Raising a lower bound one three-body moment at a time: 6 electrons in 5 orbitals of NF at 2.65 Å

NF, with its nuclei 2.65 Å apart along z. We keep 6 electrons in 5 atom-centred combinations of ROHF/cc-pVTZ orbitals of the triplet, and freeze the other 10. They are 1 = p(N→F), 2 = p(F→N), 3 = s(N), 4 = px(N), 5 = py(N).

Let a_p and b_p remove an up and a down electron from orbital p, and E_pq = a_p†a_q + b_p†b_q. Then H = Σ h_pq E_pq + ½ Σ (pq|rs) (E_pq E_rs − δ_qr E_ps) is defined by these rounded integrals, with h_pq = h_qp and (pq|rs) = (qp|rs) = (rs|pq). Any others are set to zero. That can drop small repulsion integrals, apart from their mean field, which we add to h. With that and the rounding, this H is only a model of the active space. Energies are in millihartree.
h11 = −3184, h22 = −1931, h33 = −3680, h44 = −3251, h55 = −3251, h12 = 33, h13 = −63, h23 = −10
(11|11) = 702, (11|22) = 229, (11|33) = 676, (11|44) = 653, (11|55) = 653, (22|22) = 844, (22|33) = 209, (22|44) = 209, (22|55) = 209, (33|33) = 710, (33|44) = 705, (33|55) = 705, (44|44) = 757, (44|55) = 679, (55|55) = 757
(12|12) = 3, (13|13) = 136, (14|14) = 37, (15|15) = 37, (34|34) = 145, (35|35) = 145, (45|45) = 39
(11|12) = −16, (11|13) = 16, (22|12) = −14, (22|13) = 33, (22|23) = −6, (33|12) = −17, (33|13) = −13, (44|12) = −16, (44|13) = 2, (44|23) = −2, (55|12) = −16, (55|13) = 2, (55|23) = −2
(12|13) = 4, (13|23) = −5, (14|24) = −2, (14|34) = 5, (15|25) = −2, (15|35) = 5, (24|34) = −2, (25|35) = −2

E₀ is the lowest energy of this finite-basis H for N↑ = 4 up and N↓ = 2 down electrons. Write u_p = a_p†a_p and d_p = b_p†b_p for the occupations. ⟨H⟩ is linear in the moments, the expectation values of normal-ordered products, which make up the reduced density matrices (RDMs). As H is real, we can take the state to be real, so that a product and its adjoint have the same moment. Minimizing ⟨H⟩ over all values of the moments that meet a chosen set of necessary conditions is a semidefinite program, and gives a lower bound (the variational 2-RDM method, or bootstrap).

The N-representability conditions that we impose are:
- Sum rules: ⟨(N↑ − 4)X⟩ = ⟨(N↓ − 2)X⟩ = 0, where X is 1, a_p†a_q or b_p†b_q.
- Products of occupations have the moments of some probability distribution over determinants. Any other moment has the box bounds ±0.5.
- The square O†O has ⟨O†O⟩ ≥ 0 for every real combination O of the operators in a chosen basis, so that their moment matrix ⟨A†B⟩ is positive semidefinite. It has a block for each way of changing N↑ and N↓: a†a (with b†b and 1), a†b, b†a, aa, ba, bb, a†a†, a†b†, b†b†, a, b, a† and b†. Complete blocks give the P (pair), Q (hole pair) and G (particle–hole) conditions.

This H is small enough to diagonalize, so we do that first. To make a trial state, we take the main kets of the exact lowest state, and optimize and round their amplitudes. This trial state, which we don't normalize, gives an upper bound. In its kets, pq creates the singlet pair a_p†b_q† + a_q†b_p†, pp creates a_p†b_p†, and a lone p creates a_p†.
ψ = 50|12 33 4 5⟩ + 31|14 33 2 5⟩ − 15|33 45 1 2⟩ + 11|22 33 4 5⟩ + 3|11 33 4 5⟩ − |11 22 4 5⟩ − |11 23 4 5⟩
Its energy is U ≈ −11594.304. The orbitals hold 0.97, 1.03, 2.00, 1.00 and 1.00 electrons. By the gap we mean U minus the lower bound, and by a gain or loss a rise or fall of the lower bound.

Let T be a product that moves one or two electrons, and let Π project on a pattern of occupations of some spin orbitals that T leaves alone, its spectators. The Cauchy–Schwarz inequality gives |⟨ΠT⟩| ≤ √(⟨ΠT†T⟩⟨ΠTT†⟩), which is the condition from a 2×2 moment matrix. For T = a1†a2, say, T†T = u2(1 − u1) and TT† = u1(1 − u2). So the right side has the probabilities of the determinants that ΠT acts on and leads to, and our distribution gives both. With one spectator for a T that moves two electrons, or two for a T that moves one, the left sides for all the patterns share a single new three-body moment z: the average of T times the spectators' occupations. Each confines z to an interval, and if the intervals don't meet, the minimizer is ruled out.

We start with these operators in the basis:
Complete blocks: a†a, a†b, b†a
The bound is then −11628.7.

At each step we add one three-body moment with its inequalities. A candidate's conflict is the highest lower end of its intervals minus the lowest upper end, which is never positive in a true state. We work it out for every new moment whose patterns can all occur. Where it is positive, we shortlist the moments with the largest conflicts, the best by a cheap score that uses ψ, and a few at random. We try each candidate by solving again, and keep the best. Those that we show or work through are picked afterwards: the winner, and a random sample of the others. Choices are made before rounding, and ties or very near ties are broken arbitrarily. Gains, losses and computed bounds follow from the rounded gaps, so a very small gain or loss shows as zero. Moments, matrix entries, weights and other diagnostics are each rounded from unrounded values, so they can disagree in the last digits, or show as zero when small. Numbers are computed in floating point unless they are called proved. Proved bounds are rounded outwards, and the windows between them come from the printed numbers. By the minimizer we mean the optimal moments, taken near their analytic centre if they aren't unique.

Step 1. The gap is 34.4. We try 15 candidates, and show 9.
The off-diagonal moments that lower the minimizer's energy most, relative to ψ, are ⟨a3†b3†b4a4⟩ = −0.08 (0.00 in ψ; coefficient 290 in ⟨H⟩, counting every term with this moment), ⟨a3†b3†b5a5⟩ = −0.08 (0.00 in ψ; coefficient 290 in ⟨H⟩), ⟨a1†b1†b3a3⟩ = −0.08 (0.00 in ψ; coefficient 272 in ⟨H⟩) and ⟨a4†b5†b4a5⟩ = −0.30 (−0.07 in ψ; coefficient 78 in ⟨H⟩).
The minimizer's likeliest determinants have these probabilities (and in ψ): u2u3u4u5d1d3 0.32 (0.10), u1u2u3u5d3d4 0.30 (0.074), u1u2u3u4d3d5 0.30 (0.065), u1u3u4u5d2d3 0.022 (0.72), u2u3u4u5d2d3 0.015 (0.035), u1u2u4u5d4d5 0.011 (0.0000), u1u2u4u5d1d4 0.010 (0.0000).
(a) Take T = a2†a3 and z = ⟨d1d2T⟩. The minimizer has ⟨T⟩ = −0.00183 (−0.0006 in ψ; coefficient −20 in ⟨H⟩), ⟨d1T⟩ = −0.00122 (−0.0006 in ψ; coefficient 0 in ⟨H⟩) and ⟨d2T⟩ = −0.00108 (0.0003 in ψ; coefficient −12 in ⟨H⟩).
For d1 = 1 and d2 = 1, |z| ≤ √(0.0028 × 0) = 0.00000.
For d1 = 1 and d2 = 0, |⟨d1T⟩ − z| ≤ √(0 × 0.022) = 0.00000, so −0.00122 ≤ z ≤ −0.00122.
For d1 = 0 and d2 = 1, |⟨d2T⟩ − z| ≤ √(0.0217 × 0.0001858) = 0.00201, so −0.00309 ≤ z ≤ 0.00093.
For d1 = 0 and d2 = 0, |⟨T⟩ − ⟨d1T⟩ − ⟨d2T⟩ + z| ≤ √(0 × 0.011) = 0.00000, so −0.00047 ≤ z ≤ −0.00047.
The conflict is 0.00122, and adding z gains 0.0.
(b) Take T = a3†b3†b4a4 and z = ⟨d1T⟩. The minimizer has ⟨T⟩ = −0.078 (0.00 in ψ; coefficient 290 in ⟨H⟩).
For d1 = 1, |z| ≤ √(0.010 × 0) = 0.000.
For d1 = 0, |⟨T⟩ − z| ≤ √(0.011 × 0) = 0.000, so −0.078 ≤ z ≤ −0.078.
The conflict is 0.078, and adding z gains 10.2.
Other candidates:
T | spectators | conflict | gain
a1†a2 | d1, d3 | 0.032 | 0.9
a1†a2 | d2, d3 | 0.035 | 0.9
a1†a2 | d2, d4 | 0.032 | 0.9
a1†b1†b3a3 | d2 | 0.084 | 10.9
a1†b3†b5a5 | d1 | 0.0038 | 0.1
a3†b3†b4a4 | d2 | 0.078 | 10.3
a3†b3†b4a4 | d5 | 0.078 | 10.2
We keep T = a1†b1†b3a3 with spectator d2.

Step 2. The gap is 23.53. We try 15 candidates, and show 8.
(a) Take T = a3†b3†b4a4 and z = ⟨d2T⟩. The minimizer has ⟨T⟩ = −0.086 (0.00 in ψ; coefficient 290 in ⟨H⟩).
For d2 = 1, |z| ≤ √(0 × 0) = 0.000.
For d2 = 0, |⟨T⟩ − z| ≤ √(0.021 × 0.00019) = 0.002, so −0.088 ≤ z ≤ −0.084.
The conflict is 0.084, and adding z gains 13.33.
(b) Take T = a3†b3†b5a5 and z = ⟨d1T⟩. The minimizer has ⟨T⟩ = −0.086 (0.00 in ψ; coefficient 290 in ⟨H⟩).
For d1 = 1, |z| ≤ √(0.00020 × 0.00019) = 0.000.
For d1 = 0, |⟨T⟩ − z| ≤ √(0.021 × 0) = 0.000, so −0.086 ≤ z ≤ −0.086.
The conflict is 0.086, and adding z gains 13.58.
Other candidates:
T | spectators | conflict | gain
a1†a2 | d2, d4 | 0.025 | 0.65
a1†a2 | d2, d5 | 0.025 | 0.65
b1†b3 | u1, d2 | 0.0029 | 0.06
a3†b3†b4a4 | d1 | 0.086 | 13.58
a3†b3†b4a4 | d5 | 0.086 | 13.64
a3†b3†b5a5 | d4 | 0.086 | 13.64
We keep T = a3†b3†b4a4 with spectator d5.

Step 3. The gap is 9.89. We try 15 candidates, and show 7.
(a) Take T = b1†b3 and z = ⟨u4d5T⟩. The minimizer has ⟨T⟩ = 0.045 (0.014 in ψ; coefficient −126 in ⟨H⟩), ⟨u4T⟩ = 0.021 (0.014 in ψ; coefficient 4 in ⟨H⟩) and ⟨d5T⟩ = 0.026 (0.000 in ψ; coefficient −6 in ⟨H⟩).
For u4 = 1 and d5 = 1, |z| ≤ √(0.325 × 0.0078) = 0.050.
For u4 = 1 and d5 = 0, |⟨u4T⟩ − z| ≤ √(0.143 × 0.0049) = 0.026, so −0.005 ≤ z ≤ 0.047.
For u4 = 0 and d5 = 1, |⟨d5T⟩ − z| ≤ √(0.0031 × 0) = 0.000, so 0.026 ≤ z ≤ 0.026.
For u4 = 0 and d5 = 0, |⟨T⟩ − ⟨u4T⟩ − ⟨d5T⟩ + z| ≤ √(0.23 × 0) = 0.000, so 0.002 ≤ z ≤ 0.002.
The conflict is 0.024, and adding z gains 0.26.
(b) Take T = a3†b3†b5a5 and z = ⟨d4T⟩. The minimizer has ⟨T⟩ = −0.062 (0.00 in ψ; coefficient 290 in ⟨H⟩).
For d4 = 1, |z| ≤ √(0.0027 × 0) = 0.000.
For d4 = 0, |⟨T⟩ − z| ≤ √(0.0033 × 0) = 0.000, so −0.062 ≤ z ≤ −0.062.
The conflict is 0.062, and adding z gains 7.12.
Other candidates:
T | spectators | conflict | gain
a1†a2 | d1, d3 | 0.039 | 1.08
a1†a2 | d2, d5 | 0.039 | 1.30
a1†a3 | d1, d3 | 0.030 | 0.47
b1†b3 | u4, d4 | 0.025 | 0.29
a3†b3†b5a5 | d1 | 0.062 | 7.10
We keep T = a3†b3†b5a5 with spectator d4.

Step 4. The gap is 2.770. We try 15 candidates, and show 7.
The minimizer's likeliest determinants have these probabilities (and in ψ): u1u3u4u5d2d3 0.63 (0.72), u2u3u4u5d1d3 0.14 (0.10), u1u2u3u5d3d4 0.089 (0.074), u1u2u3u4d3d5 0.089 (0.065), u2u3u4u5d2d3 0.038 (0.035), u1u3u4u5d1d2 0.0073 (0.0003), u1u2u3u4d3d4 0.0013 (0.0000).
(a) Take T = a1†a2 and z = ⟨d2d4T⟩. The minimizer has ⟨T⟩ = 0.169 (0.175 in ψ; coefficient 66 in ⟨H⟩), ⟨d2T⟩ = 0.139 (0.158 in ψ; coefficient −28 in ⟨H⟩) and ⟨d4T⟩ = 0.000 (0.000000 in ψ; coefficient −32 in ⟨H⟩).
For d2 = 1 and d4 = 1, |z| ≤ √(0 × 0.000012) = 0.000.
For d2 = 1 and d4 = 0, |⟨d2T⟩ − z| ≤ √(0.0376 × 0.637) = 0.155, so −0.016 ≤ z ≤ 0.294.
For d2 = 0 and d4 = 1, |⟨d4T⟩ − z| ≤ √(0.00039 × 0) = 0.000, so 0.000 ≤ z ≤ 0.000.
For d2 = 0 and d4 = 0, |⟨T⟩ − ⟨d2T⟩ − ⟨d4T⟩ + z| ≤ √(0.14 × 0) = 0.000, so −0.030 ≤ z ≤ −0.030.
The conflict is 0.030, and adding z gains 1.345.
(b) Take T = b1†b2 and z = ⟨u2d3T⟩. The minimizer has ⟨T⟩ = 0.125 (0.103 in ψ; coefficient 66 in ⟨H⟩), ⟨u2T⟩ = 0.064 (0.060 in ψ; coefficient −28 in ⟨H⟩) and ⟨d3T⟩ = 0.125 (0.103 in ψ; coefficient −24 in ⟨H⟩).
For u2 = 1 and d3 = 1, |z| ≤ √(0.0377 × 0.141) = 0.073.
For u2 = 1 and d3 = 0, |⟨u2T⟩ − z| ≤ √(0 × 0.00049) = 0.000, so 0.064 ≤ z ≤ 0.064.
For u2 = 0 and d3 = 1, |⟨d3T⟩ − z| ≤ √(0.63 × 0) = 0.000, so 0.125 ≤ z ≤ 0.125.
For u2 = 0 and d3 = 0, |⟨T⟩ − ⟨u2T⟩ − ⟨d3T⟩ + z| ≤ √(0.000023 × 0) = 0.000, so 0.064 ≤ z ≤ 0.064.
The conflict is 0.061, and adding z gains 1.558.
Other candidates:
T | spectators | conflict | gain
a1†a2 | d2, d3 | 0.032 | 1.346
a1†a2 | d2, d5 | 0.029 | 1.345
b1†b2 | u1, d3 | 0.020 | 0.084
b1†b3 | u2, d5 | 0.0029 | 0.018
b1†b3 | u3, d2 | 0.015 | 0.115
We keep T = b1†b2 with spectators u2 and d3.

Step 5. The gap is 1.212. We try 15 candidates, and show 6.
Take T = b2†b3 and z = ⟨u1d1T⟩. The minimizer has ⟨T⟩ = 0.0069 (−0.001 in ψ; coefficient −20 in ⟨H⟩), ⟨u1T⟩ = 0.0002 (−0.0006 in ψ; coefficient 0 in ⟨H⟩) and ⟨d1T⟩ = 0.0048 (−0.001 in ψ; coefficient −8 in ⟨H⟩).
For u1 = 1 and d1 = 1, |z| ≤ √(0.0039 × 0.00287) = 0.0033.
For u1 = 1 and d1 = 0, |⟨u1T⟩ − z| ≤ √(0.153 × 0.000018) = 0.0017, so −0.0015 ≤ z ≤ 0.0019.
For u1 = 0 and d1 = 1, |⟨d1T⟩ − z| ≤ √(0.11 × 0) = 0.0000, so 0.0048 ≤ z ≤ 0.0048.
For u1 = 0 and d1 = 0, |⟨T⟩ − ⟨u1T⟩ − ⟨d1T⟩ + z| ≤ √(0.00040 × 0) = 0.0000, so −0.0019 ≤ z ≤ −0.0019.
The conflict is 0.0067, and adding z gains 0.076.
Other candidates:
T | spectators | conflict | gain
a1†a2 | d2, d3 | 0.0032 | 0.074
a1†a2 | d2, d4 | 0.0014 | 0.058
a2†a3 | d1, d4 | 0.010 | 0.002
a2†a3 | d1, d5 | 0.010 | 0.002
b2†b3 | u1, d5 | 0.0067 | 0.064
We keep T = b2†b3 with spectators u1 and d1.

Step 6. The gap is 1.136. We try 15 candidates, and show 10.
(a) Take T = a3†b5†b3a5 and z = ⟨d1T⟩. The minimizer has ⟨T⟩ = −0.00111 (0.0000 in ψ; coefficient 290 in ⟨H⟩).
For d1 = 1, |z| ≤ √(0.00037 × 0.000251) = 0.00030.
For d1 = 0, |⟨T⟩ − z| ≤ √(0.000205 × 0.00022) = 0.00021, so −0.00132 ≤ z ≤ −0.00090.
The conflict is 0.00060, and adding z gains 0.068.
(b) Take T = a3†b5†b3a5 and z = ⟨d4T⟩. The minimizer has ⟨T⟩ = −0.00111 (0.0000 in ψ; coefficient 290 in ⟨H⟩).
For d4 = 1, |z| ≤ √(0 × 0.00022) = 0.00000.
For d4 = 0, |⟨T⟩ − z| ≤ √(0.00057 × 0.000253) = 0.00038, so −0.00149 ≤ z ≤ −0.00073.
The conflict is 0.00073, and adding z gains 0.069.
Other candidates:
T | spectators | conflict | gain
a1†a2 | d1, d3 | 0.0011 | 0.029
a1†a2 | d2, d3 | 0.0022 | 0.030
a1†a2 | d2, d4 | 0.0012 | 0.030
a1†a2 | d2, d5 | 0.0012 | 0.030
a2†a3 | d1, d3 | 0.00089 | 0.000
a2†b2†b3a3 | d5 | 0.00020 | 0.000
a3†b4†b3a4 | d2 | 0.00067 | 0.071
a3†b5†b3a5 | d2 | 0.00067 | 0.071
We keep T = a3†b4†b3a4 with spectator d2.

Step 7. The gap is 1.065. We try 13 candidates, and show 7.
The minimizer's likeliest determinants have these probabilities (and in ψ): u1u3u4u5d2d3 0.72 (0.72), u2u3u4u5d1d3 0.10 (0.10), u1u2u3u4d3d5 0.071 (0.065), u1u2u3u5d3d4 0.071 (0.074), u2u3u4u5d2d3 0.031 (0.035), u1u3u4u5d1d3 0.0029 (0.0026), u1u3u4u5d1d2 0.0019 (0.0003).
Take T = a1†b2†b1a3 and z = ⟨d5T⟩. The minimizer has ⟨T⟩ = −0.00429 (0.000 in ψ; coefficient 8 in ⟨H⟩).
For d5 = 1, |z| ≤ √(0 × 0) = 0.00000.
For d5 = 0, |⟨T⟩ − z| ≤ √(0.1041 × 0.0000804) = 0.00289, so −0.00718 ≤ z ≤ −0.00140.
The conflict is 0.00140, and adding z gains 0.003.
Other candidates:
T | spectators | conflict | gain
a1†a2 | d2, d3 | 0.0013 | 0.010
a1†a2 | d2, d5 | 0.00068 | 0.010
a2†a3 | d1, d2 | 0.0061 | 0.014
a2†a3 | d1, d5 | 0.0059 | 0.013
a1†b2†b1a3 | d4 | 0.0014 | 0.003
a1†b3†b2a2 | d5 | 0.00042 | 0.001
We keep T = a2†a3 with spectators d1 and d2.

Step 8. The gap is 1.051. We try 14 candidates, and show 10.
(a) Take T = a1†a2 and z = ⟨d2d3T⟩. The minimizer has ⟨T⟩ = 0.16626 (0.175 in ψ; coefficient 66 in ⟨H⟩), ⟨d2T⟩ = 0.14807 (0.158 in ψ; coefficient −28 in ⟨H⟩) and ⟨d3T⟩ = 0.16731 (0.175 in ψ; coefficient −34 in ⟨H⟩).
For d2 = 1 and d3 = 1, |z| ≤ √(0.03127 × 0.7098) = 0.14898.
For d2 = 1 and d3 = 0, |⟨d2T⟩ − z| ≤ √(0.000120 × 0.00189) = 0.00048, so 0.14759 ≤ z ≤ 0.14855.
For d2 = 0 and d3 = 1, |⟨d3T⟩ − z| ≤ √(0.1064 × 0.002887) = 0.01753, so 0.14978 ≤ z ≤ 0.18484.
For d2 = 0 and d3 = 0, |⟨T⟩ − ⟨d2T⟩ − ⟨d3T⟩ + z| ≤ √(0 × 0.0000000045) = 0.00000, so 0.14912 ≤ z ≤ 0.14912.
The conflict is 0.00123, and adding z gains 0.016.
(b) Take T = a3†b5†b3a5 and z = ⟨d2T⟩. The minimizer has ⟨T⟩ = −0.00064 (0.0000 in ψ; coefficient 290 in ⟨H⟩).
For d2 = 1, |z| ≤ √(0.00024 × 0) = 0.00000.
For d2 = 0, |⟨T⟩ − z| ≤ √(0.00032 × 0.000252) = 0.00028, so −0.00092 ≤ z ≤ −0.00036.
The conflict is 0.00036, and adding z gains 0.035.
Other candidates:
T | spectators | conflict | gain
a1†a2 | d1, d2 | 0.00067 | 0.016
a1†a2 | d1, d3 | 0.00066 | 0.015
a1†a2 | d2, d5 | 0.00067 | 0.016
a1†a2 | d3, d4 | 0.00057 | 0.009
b2†b3 | u4, d1 | 0.00069 | 0.000
b2†b3 | u5, d1 | 0.0010 | 0.001
b2†b3 | u5, d5 | 0.0010 | 0.003
a3†b5†b3a5 | d4 | 0.00027 | 0.028
We keep T = a3†b5†b3a5 with spectator d2.

Step 9. The gap is 1.016. We try 7 candidates.
Take T = a1†a2 and z = ⟨d1d2T⟩. The minimizer has ⟨T⟩ = 0.16562 (0.175 in ψ; coefficient 66 in ⟨H⟩), ⟨d1T⟩ = 0.01723 (0.0164 in ψ; coefficient −32 in ⟨H⟩) and ⟨d2T⟩ = 0.14750 (0.158 in ψ; coefficient −28 in ⟨H⟩).
For d1 = 1 and d2 = 1, |z| ≤ √(0.000116 × 0.00186) = 0.00046.
For d1 = 1 and d2 = 0, |⟨d1T⟩ − z| ≤ √(0.1076 × 0.002907) = 0.01769, so −0.00046 ≤ z ≤ 0.03492.
For d1 = 0 and d2 = 1, |⟨d2T⟩ − z| ≤ √(0.03111 × 0.7067) = 0.14827, so −0.00077 ≤ z ≤ 0.29577.
For d1 = 0 and d2 = 0, |⟨T⟩ − ⟨d1T⟩ − ⟨d2T⟩ + z| ≤ √(0.000075 × 0) = 0.00000, so −0.00089 ≤ z ≤ −0.00089.
The conflict is 0.00043, and adding z gains 0.011.
Other candidates:
T | spectators | conflict | gain
a1†a2 | d1, d3 | 0.00044 | 0.011
a1†a2 | d2, d3 | 0.00086 | 0.011
a1†a2 | d2, d4 | 0.00044 | 0.011
a1†a2 | d2, d5 | 0.00044 | 0.011
a1†a2 | d3, d4 | 0.00043 | 0.007
a1†a2 | d3, d5 | 0.00043 | 0.007
We keep T = a1†a2 with spectators d1 and d2.

With 9 three-body moments, the bound is −11595.309 and the gap is 1.005. We stop here, because our limited search finds no candidate that gains much, though a wider one might. This is what each of the earlier moments is now worth:
T | spectators | gain when added | loss if removed now
a1†b1†b3a3 | d2 | 10.9 | 6.50
a3†b3†b4a4 | d5 | 13.64 | 6.32
a3†b3†b5a5 | d4 | 7.12 | 6.32
b1†b2 | u2, d3 | 1.558 | 0.059
b2†b3 | u1, d1 | 0.076 | 0.008
a3†b4†b3a4 | d2 | 0.071 | 0.030
a2†a3 | d1, d2 | 0.014 | 0.020
a3†b5†b3a5 | d2 | 0.035 | 0.030
For comparison, complete P, Q and G conditions with our distribution over determinants but none of these inequalities would leave a gap of 0.930. Adding the T1 and T2 conditions as well, ⟨O†O + OO†⟩ ≥ 0 for every cubic O, would leave 0.927.

The sum-of-squares certificate for the conditions that we chose, rounded to rational numbers and verified in exact arithmetic, proves E₀ ≥ −11595.309.

With the trial state, we have proved −11595.309 ≤ E₀ ≤ −11594.304, a window of 1.005. Our earlier diagonalization gave E₀ ≈ −11595.231, so the lower bound is off by 0.078 and the upper by 0.927.